Weighted cluster bounds for the spinless t–V model on the anisotropic triangular lattice at n = 2/3

Spinless fermions move on an infinite two-dimensional lattice. The bond vectors, in the lattice basis, are of two types:
  α (sides): (1,0), (0,1), with t = 1, V = 4
  β (one diagonal): (1,1), with t = 0.7, V = 2.8
Each site has six bonds.

  H = Σ_bonds [−t T_ij + V n_i n_j],

with T_ij = c†_i c_j + h.c. and n_i = c†_i c_i. There are n = 2/3 fermions per site, and e is the ground-state energy per site. How well do clusters of 2 to 14 sites bound e from below?

Bounds are rounded outwards (lower ones down, upper ones up). Unless stated otherwise, gaps and percentages come from the printed numbers.

Single bonds. Sharing each site's terms equally among its bonds writes H − μ Σ n_i, with μ = 21, as a sum of two-site operators h.
  α, 2 per cell: h = −T_12 + 4 n_1 n_2 − 3.5(n_1 + n_2). With N = 0 to 2 fermions the lowest levels are 0, −4.5 and −3.
  β, 1 per cell: h = −0.7 T_12 + 2.8 n_1 n_2 − 3.5(n_1 + n_2). The levels are 0, −4.2 and −4.2.
A cell has ⟨Σ n_i⟩ = 2/3, so e ≥ 2 × (−4.5) − 4.2 + 21 × 2/3 = 0.8000.

Upper bounds come from trial states. Uncorrelated sites, filled at random, have energy 4.8. A Hartree–Fock state in a tripled cell (densities that differ by up to 0.91 on equivalent sites) gives e ≤ 3.4173. Separate strips holding 8/9 of the bonds, in matrix-product states of bond dimension 50, give e ≤ 3.6834. A gap is the distance from a lower bound to 3.4173, relative to the energy 4.8 − 3.4173 = 1.3827 gained over the uncorrelated sites.

Anderson's clusters. Averaging a ground state over the lattice's symmetries keeps its energy and gives equivalent terms equal means. So if a cluster operator h has the same total coefficient, for each type of term, as one cell of H − μ Σ n_i, then e − (2/3)μ = ⟨h⟩, which is at least the lowest level λ of h over all sectors of particle number. Each bound has its own best μ, and a cluster's means refer to a mixture of the lowest states of h with the right density. The table gives the lower bound on e when each total is shared equally, and when the shares are optimized. Sites are named by position, so 10 is the site at (1,0).
row | sites | shape | bonds | largest sector | equal weights | optimized | gap | seconds
(a) | 00 01 11 | triangle | 2α 1β | 3 | 2.0463 | 2.6571 | 55% | <0.1
(b) | 00 01 10 11 | two triangles | 4α 1β | 6 | 2.0191 | 3.0228 | 29% | <0.1
(c) | 00 01 02 11 12 | three triangles | 5α 2β | 10 | 2.0053 | 3.1527 | 19% | 0.1
(d) | 00 01 02 10 11 12 | four triangles | 7α 2β | 20 | 1.9130 | 3.1643 | 18% | 0.1
(e) | 00 01 10 11 12 21 | four triangles | 6α 3β | 20 | 1.4069 | 3.2336 | 13% | 0.1
(f) | 00 01 10 11 12 21 22 | six triangles | 8α 4β | 35 | 2.2743 | 3.2783 | 10% | 0.2
(g) | 00 01 02 10 11 12 21 22 | seven triangles | 10α 4β | 70 | 2.3497 | 3.3033 | 8.2% | 0.6
(h) | 00 01 02 10 11 12 20 21 22 | eight triangles | 12α 4β | 126 | 2.1428 | 3.3082 | 7.9% | 0.4
(i) | 00 01 02 10 11 12 21 22 23 | eight triangles | 11α 5β | 126 | 2.1501 | 3.3061 | 8.0% | 1
(j) | 00 01 02 10 11 12 13 21 22 23 | ten triangles | 13α 6β | 252 | 2.5114 | 3.3402 | 5.6% | 1
(k) | 00 01 02 10 11 12 13 21 22 23 32 33 | 13 triangles | 16α 8β | 924 | 2.5758 | 3.3610 | 4.1% | 4
(l) | 00 01 02 10 11 12 13 20 21 22 23 31 32 33 | 16 triangles | 20α 9β | 3432 | 2.5941 | 3.3792 | 2.8% | 8
With equal weights (b), (c), (d), (e), (h) and (i) each lose to some smaller cluster. Optimized, (a) with 3 sites beats every equal-weight row.

Number the sites as listed, from 1. Row (a) has bonds α 12 23, β 13. Its optimized weights, at μ = 23.33, round to
  h = −2(T_12 + T_23)/2 − 0.7 T_13 + 8(n_1 n_2 + n_2 n_3)/2 + 2.8 n_1 n_3 − 14.27(n_1 + n_3)/2 − 9.06 n_2.
With 0, 1, 2, … fermions the lowest levels are about 0.00, −9.99, −12.897, −12.53. The proved minimum gives e ≥ −12.8968 + 23.33 × 2/3 ≥ 2.6565. A separate certificate, not shown, has less rounded coefficients, and its own minimum over all particle numbers gives 2.6571.

Row (d) has bonds α 12 14 23 25 36 45 56, β 15 26. Its optimized weights, at μ = 16.12, round to
  h = −0.63(T_12 + T_56)/2 − 0.29(T_14 + T_36)/2 − 0.43(T_23 + T_45)/2 − 0.65 T_25 − 0.7(T_15 + T_26)/2 + 2.28(n_1 n_2 + n_5 n_6)/2 + 0.37(n_1 n_4 + n_3 n_6)/2 + 2.71(n_2 n_3 + n_4 n_5)/2 + 2.64 n_2 n_5 + 2.8(n_1 n_5 + n_2 n_6)/2 − 3.59(n_1 + n_6)/2 − 9.88(n_2 + n_5)/2 − 2.65(n_3 + n_4)/2.
The levels are about 0.00, −5.72, −7.52, −7.580, −7.585, −7.588, −5.32. The proved minimum gives e ≥ −7.5879 + 16.12 × 2/3 ≥ 3.1587. A separate certificate with less rounded coefficients gives 3.1643.

Row (e) has bonds α 12 13 24 34 45 46, β 14 25 36. Its optimized weights, at μ = 16.93, round to
  h = −0.55(T_12 + T_13)/2 − 0.78(T_24 + T_34)/2 − 0.67(T_45 + T_46)/2 − 0.42 T_14 − 0.28(T_25 + T_36)/2 + 1.96(n_1 n_2 + n_1 n_3)/2 + 3.81(n_2 n_4 + n_3 n_4)/2 + 2.23(n_4 n_5 + n_4 n_6)/2 + 1.42 n_1 n_4 + 1.38(n_2 n_5 + n_3 n_6)/2 − 2.49 n_1 − 5.52(n_2 + n_3)/2 − 5.98 n_4 − 2.94(n_5 + n_6)/2.
The levels are about 0.00, −6.19, −7.43, −8.054, −8.058, −8.053, −6.13. The proved minimum gives e ≥ −8.0576 + 16.93 × 2/3 ≥ 3.2290. A separate certificate with less rounded coefficients gives 3.2336.

Row (h) has bonds α 12 14 23 25 36 45 47 56 58 69 78 89, β 15 26 48 59. In its certificate, at μ = 16.23, h is the sum over rows of the coefficient times the average of the operators.
operators | equal share | mean at equal shares (uncertified) | optimized coefficient, rounded
T_ij on α bonds, total −2:
  T_12, T_14, T_69, T_89 | 1/3 | 0.11 | −0.36
  T_23, T_36, T_47, T_78 | 1/3 | 0.01 | −0.36
  T_25, T_45, T_56, T_58 | 1/3 | 0.27 | −1.28
T_ij on β bonds, total −0.7:
  T_15, T_59 | 1/2 | 0.14 | −0.45
  T_26, T_48 | 1/2 | 0.94 | −0.25
n_i n_j on α bonds, total 8:
  n_1 n_2, n_1 n_4, n_6 n_9, n_8 n_9 | 1/3 | 0.47 | 1.46
  n_2 n_3, n_3 n_6, n_4 n_7, n_7 n_8 | 1/3 | 0.49 | 0.22
  n_2 n_5, n_4 n_5, n_5 n_6, n_5 n_8 | 1/3 | 0.03 | 6.32
n_i n_j on β bonds, total 2.8:
  n_1 n_5, n_5 n_9 | 1/2 | 0.09 | 2.01
  n_2 n_6, n_4 n_8 | 1/2 | 0.02 | 0.79
n_i, total −16.23:
  n_1, n_9 | 2/9 | 0.98 | −2.25
  n_2, n_4, n_6, n_8 | 4/9 | 0.49 | −7.15
  n_3, n_7 | 2/9 | 1.00 | −0.27
  n_5 | 1/9 | 0.09 | −6.56
The levels are about 0.00, −6.67, −7.10, −7.42, −7.507, −7.514, −7.512, −7.503, −7.507, −5.43. The proved minimum gives e ≥ −7.5137 + 16.23 × 2/3 = 3.3063. A separate certificate with less rounded coefficients gives 3.3082. Equal weights let ⟨n_3⟩ exceed ⟨n_5⟩ by 0.91, and the optimum brings both to about 0.67.

Reweighting (h) gains 1.1654, or 91% of its gap at equal weights. By the unrounded bounds of separate runs, reweighting only n_i gives 91% of that gain, only n_i n_j gives 81% and only T_ij gives 17%. Reweighting all but n_i gives 85%, all but n_i n_j gives 97% and all but T_ij gives 95%.

The gap 0.1091 of (h) splits among the terms of H by the difference of their uncertified means:
term | coefficient per site | mean in the bound | in the best trial state | part of the gap
T_ij on α bonds | −2 | 0.21986 | 0.14142 | 0.157
T_ij on β bonds | −0.7 | 0.10052 | 0.05036 | 0.035
n_i n_j on α bonds | 8 | 0.34774 | 0.34425 | −0.028
n_i n_j on β bonds | 2.8 | 0.37015 | 0.35048 | −0.055

Result: 3.3792 ≤ e ≤ 3.4173, a gap of 2.8%. The lower bound comes from row (l), by a separate certificate that is not shown.